Conserved strings in an Ising model with transverse fields on some sites on a graph of six sites and nine bonds

Each site has a spin ½ with Pauli matrices X, Y, Z, and a string is a product of these. Find the lowest eigenvalue E₀, and the next, of
  (a) H = 2Z₁Z₂ + 2Z₁Z₃ + 2Z₁Z₄ + 2Z₂Z₄ + Z₂Z₅ + Z₃Z₅ + Z₃Z₆ + Z₄Z₅ + 2Z₅Z₆ − 2X₂ − 2X₃
  (b) H = −Z₁Z₂ + Z₁Z₃ − Z₁Z₄ + Z₂Z₄ − Z₂Z₅ + Z₃Z₅ + Z₃Z₆ − Z₄Z₅ − Z₅Z₆ − 3X₁
  (c) H = 2Z₁Z₂ + 2Z₁Z₃ + 2Z₁Z₄ + 2Z₂Z₄ + 2Z₂Z₅ + 2Z₃Z₅ + 2Z₃Z₆ + 2Z₄Z₅ + 2Z₅Z₆ − X₁

Lower bounds are rounded down. Percentages come from the rounded numbers as printed.

(a) A sum Σ aP of mutually anticommuting strings squares to Σ a², so it is at least −√(Σ a²). Splitting the terms into such groups,
  −2X₂ + 2Z₁Z₂ ≥ −√(4 + 4) = −2√2
  −2X₃ + 2Z₁Z₃ ≥ −√(4 + 4) = −2√2
  2Z₁Z₄ + 2Z₂Z₄ + Z₂Z₅ + Z₃Z₅ + Z₄Z₅ + Z₃Z₆ + 2Z₅Z₆ ≥ −10 (term by term)
and E₀ ≥ −10 − 4√2 ≥ −15.6569.

The independent strings q₁ = Z₁Z₄, q₂ = Z₁Z₅ and q₃ = Z₁Z₆ commute with each other and with every term, so each can be set to ±1. Since Z₂Z₄ = q₁·Z₁Z₂, Z₂Z₅ = q₂·Z₁Z₂, Z₃Z₅ = q₂·Z₁Z₃, Z₃Z₆ = q₃·Z₁Z₃, Z₁Z₄ = q₁, Z₄Z₅ = q₁q₂, Z₅Z₆ = q₂q₃,
  H = 2q₁ + q₁q₂ + 2q₂q₃ + (2 + 2q₁ + q₂)Z₁Z₂ − 2X₂ + (2 + q₂ + q₃)Z₁Z₃ − 2X₃.
Here Z₁Z₂ and X₂ anticommute, and Z₁Z₃ and X₃ anticommute, while the two groups commute. In a sector both groups and their product are traceless, so each gives a square root with either sign.

Each row is a sector. Its lowest level is the constant, if any, minus the length of each vector of coefficients.
q₁ q₂ q₃ | constant | coefficients of Z₁Z₂, X₂ | coefficients of Z₁Z₃, X₃ | lowest level
+ + + | 5 | (5, −2) | (4, −2) | 5 − 2√5 − √29 ≈ −4.857
+ + − | 1 | (5, −2) | (2, −2) | 1 − 2√2 − √29 ≈ −7.214
+ − + | −1 | (3, −2) | (2, −2) | −1 − 2√2 − √13 ≈ −7.434
+ − − | 3 | (3, −2) | (0, −2) | 1 − √13 ≈ −2.606
− + + | −1 | (1, −2) | (4, −2) | −1 − 3√5 ≈ −7.708
− + − | −5 | (1, −2) | (2, −2) | −5 − 2√2 − √5 ≈ −10.064
− − + | −3 | (−1, −2) | (2, −2) | −3 − 2√2 − √5 ≈ −8.064
− − − | 1 | (−1, −2) | (0, −2) | −1 − √5 ≈ −3.236

Each choice of the q's and of the roots' signs holds two states. So E₀ = −5 − 2√2 − √5 ≈ −10.0645, with two states. The next level is −3 − 2√2 − √5, and the gap is 2. The first bound was 56% too low.

(b) Grouping the terms,
  −3X₁ − Z₁Z₂ ≥ −√(9 + 1) = −√10
  Z₁Z₃ − Z₁Z₄ + Z₂Z₄ − Z₂Z₅ + Z₃Z₅ − Z₄Z₅ + Z₃Z₆ − Z₅Z₆ ≥ −8 (term by term)
and E₀ ≥ −8 − √10 ≥ −11.1623.

The independent strings q₁ = Z₂Z₃, q₂ = Z₂Z₄, q₃ = Z₂Z₅ and q₄ = Z₃Z₆ commute with each other and with every term, so each can be set to ±1. Since Z₁Z₃ = q₁·Z₁Z₂, Z₁Z₄ = q₂·Z₁Z₂, Z₂Z₄ = q₂, Z₂Z₅ = q₃, Z₃Z₅ = q₁q₃, Z₃Z₆ = q₄, Z₄Z₅ = q₂q₃, Z₅Z₆ = q₁q₃q₄,
  H = q₂ − q₃ + q₁q₃ + q₄ − q₂q₃ − q₁q₃q₄ + (−1 + q₁ − q₂)Z₁Z₂ − 3X₁.
Here Z₁Z₂ and X₁ anticommute. In a sector their sum is traceless, and gives a square root with either sign.

q₁ q₂ q₃ q₄ | constant | coefficients of Z₁Z₂, X₁ | lowest level
+ + + + | 0 | (−1, −3) | −√10 ≈ −3.162
+ + + − | 0 | (−1, −3) | −√10 ≈ −3.162
+ + − + | 4 | (−1, −3) | 4 − √10 ≈ 0.838
+ + − − | 0 | (−1, −3) | −√10 ≈ −3.162
+ − + + | 0 | (1, −3) | −√10 ≈ −3.162
+ − + − | 0 | (1, −3) | −√10 ≈ −3.162
+ − − + | 0 | (1, −3) | −√10 ≈ −3.162
+ − − − | −4 | (1, −3) | −4 − √10 ≈ −7.162
− + + + | 0 | (−3, −3) | −3√2 ≈ −4.243
− + + − | −4 | (−3, −3) | −4 − 3√2 ≈ −8.243
− + − + | 4 | (−3, −3) | 4 − 3√2 ≈ −0.243
− + − − | 4 | (−3, −3) | 4 − 3√2 ≈ −0.243
− − + + | 0 | (−1, −3) | −√10 ≈ −3.162
− − + − | −4 | (−1, −3) | −4 − √10 ≈ −7.162
− − − + | 0 | (−1, −3) | −√10 ≈ −3.162
− − − − | 0 | (−1, −3) | −√10 ≈ −3.162

Each choice of the q's and of the roots' signs holds two states. So E₀ = −4 − 3√2 ≈ −8.2426, with two states. The next level is −4 − √10, and the gap is 3√2 − √10 ≈ 1.0804. The first bound was 35% too low.

(c) Grouping the terms,
  −X₁ + 2Z₁Z₂ ≥ −√(1 + 4) = −√5
  2Z₁Z₃ + 2Z₁Z₄ + 2Z₂Z₄ + 2Z₂Z₅ + 2Z₃Z₅ + 2Z₄Z₅ + 2Z₃Z₆ + 2Z₅Z₆ ≥ −16 (term by term)
and E₀ ≥ −16 − √5 ≥ −18.2361.

As before,
  H = 2q₂ + 2q₃ + 2q₁q₃ + 2q₄ + 2q₂q₃ + 2q₁q₃q₄ + (2 + 2q₁ + 2q₂)Z₁Z₂ − X₁.

q₁ q₂ q₃ q₄ | constant | coefficients of Z₁Z₂, X₁ | lowest level
+ + + + | 12 | (6, −1) | 12 − √37 ≈ 5.917
+ + + − | 4 | (6, −1) | 4 − √37 ≈ −2.083
+ + − + | −4 | (6, −1) | −4 − √37 ≈ −10.083
+ + − − | −4 | (6, −1) | −4 − √37 ≈ −10.083
+ − + + | 4 | (2, −1) | 4 − √5 ≈ 1.764
+ − + − | −4 | (2, −1) | −4 − √5 ≈ −6.236
+ − − + | −4 | (2, −1) | −4 − √5 ≈ −6.236
+ − − − | −4 | (2, −1) | −4 − √5 ≈ −6.236
− + + + | 4 | (2, −1) | 4 − √5 ≈ 1.764
− + + − | 4 | (2, −1) | 4 − √5 ≈ 1.764
− + − + | 4 | (2, −1) | 4 − √5 ≈ 1.764
− + − − | −4 | (2, −1) | −4 − √5 ≈ −6.236
− − + + | −4 | (−2, −1) | −4 − √5 ≈ −6.236
− − + − | −4 | (−2, −1) | −4 − √5 ≈ −6.236
− − − + | 4 | (−2, −1) | 4 − √5 ≈ 1.764
− − − − | −4 | (−2, −1) | −4 − √5 ≈ −6.236

Each choice of the q's and of the roots' signs holds two states. So E₀ = −4 − √37 ≈ −10.0828, with four states. The next level is −4 − √5, and the gap is −√5 + √37 ≈ 3.8467. The first bound was 81% too low.